Bazley's bounds for two particles on a sphere, with Lorentzian repulsion

Two spin-½ fermions on the surface of a sphere in ℝ³ have H = −½(∇₁² + ∇₂²) + V, with V = 30/(1 + r²) along the chord r, for unit radius. E is the second level of symmetry ¹D°, whose states are functions of r times (x₁y₂ − x₂y₁)(z₁ − z₂) + (x₁z₂ − x₂z₁)(y₁ − y₂).

Bounds are rounded outwards (lower ones down, upper ones up). Gaps come from the printed numbers.

Write the state as f(r) times the free state with orbital momenta 1 and 2. On f, H = 4 + K + V, and means ⟨…⟩ have the weight r⁵(4 − r²) on [0, 2]. Here Krᵏ = ¼k(k + 8) rᵏ − k(k + 4) rᵏ⁻², so Kr² = −12 + 5r² and Kr⁴ = −32r² + 12r⁴. ⟨Krᵏ⟩ = 0 gives ⟨r²⟩ = 12/5, ⟨r⁴⟩ = 32/5, ⟨r⁶⟩ = 128/7, ⟨r⁸⟩ = 384/7 and ⟨r¹⁰⟩ = 512/3.

K has eigenfunctions f₀ = 1, f₁ = 1 − (5/12)r² and f₂ = 1 − r² + (7/32)r⁴, at 0, 5 and 12, and ⟨f₁²⟩ = ⟨1 − (5/6)r² + (25/144)r⁴⟩ = 1 − 2 + 10/9 = 1/9 and ⟨f₂²⟩ = ⟨1 − 2r² + (23/16)r⁴ − (7/16)r⁶ + (49/1024)r⁸⟩ = 1 − 24/5 + 46/5 − 8 + 21/8 = 1/40. If P projects on the first n, Schwarz's inequality gives Bazley's V ≥ P(PV⁻¹P)⁻¹P. K plus this smaller operator is an n × n matrix with all other levels untouched, so its levels are lower bounds. V⁻¹ = (1 + r²)/30 needs
⟨f₀|1 + r²|f₀⟩ = ⟨1 + r²⟩ = 1 + 12/5 = 17/5
⟨f₀|1 + r²|f₁⟩ = ⟨1 + (7/12)r² − (5/12)r⁴⟩ = 1 + 7/5 − 8/3 = −4/15
⟨f₁|1 + r²|f₁⟩ = ⟨1 + (1/6)r² − (95/144)r⁴ + (25/144)r⁶⟩ = 1 + 2/5 − 38/9 + 200/63 = 37/105
⟨f₀|1 + r²|f₂⟩ = ⟨1 − (25/32)r⁴ + (7/32)r⁶⟩ = 1 − 5 + 4 = 0
⟨f₁|1 + r²|f₂⟩ = ⟨1 − (5/12)r² − (25/32)r⁴ + (209/384)r⁶ − (35/384)r⁸⟩ = 1 − 1 − 5 + 209/21 − 5 = −1/21
⟨f₂|1 + r²|f₂⟩ = ⟨1 − r² − (9/16)r⁴ + r⁶ − (399/1024)r⁸ + (49/1024)r¹⁰⟩ = 13/168.
Normalized, V⁻¹ ≈ [[0.1133, −0.02667, 0], [−0.02667, 0.1057, −0.03012], [0, −0.03012, 0.1032]], which is inverted before rounding.
For n = 2, inverting and adding K gives [[9.380, 2.366], [2.366, 15.056]], with second eigenvalue 12.218 + √(2.838² + 2.366²) ≈ 15.913. Merging all its eigenvalues, 8.523 and 15.913, with the untouched 12, 21, … leaves E − 4 ≥ 12.000.
For n = 3, inverting and adding K gives [[9.4343, 2.5957, 0.7577], [2.5957, 16.0316, 3.2202], [0.7577, 3.2202, 22.6323]], with second eigenvalue 15.430 < 21, so E − 4 ≥ 15.430.

Rayleigh–Ritz in the same functions gives upper bounds. Here are the bounds on E − 4, with gaps relative to V's shift of this level, about 10.4.
n | lower | upper | gap
2 | 12.000 | 17.065 | 49%
3 | 15.430 | 15.452 | 0.21%
4 | 15.43721 | 15.43751 | 0.0029%
8 | 15.4373794241 | 15.4373794310 | 6.6×10⁻⁸%
Inner projections and Rayleigh–Ritz on 6 powers of r, odd ones included (20 ms), give 15.4373794259 ≤ E − 4 ≤ 15.4373794309. Altogether 19.4373794259 ≤ E ≤ 19.4373794309.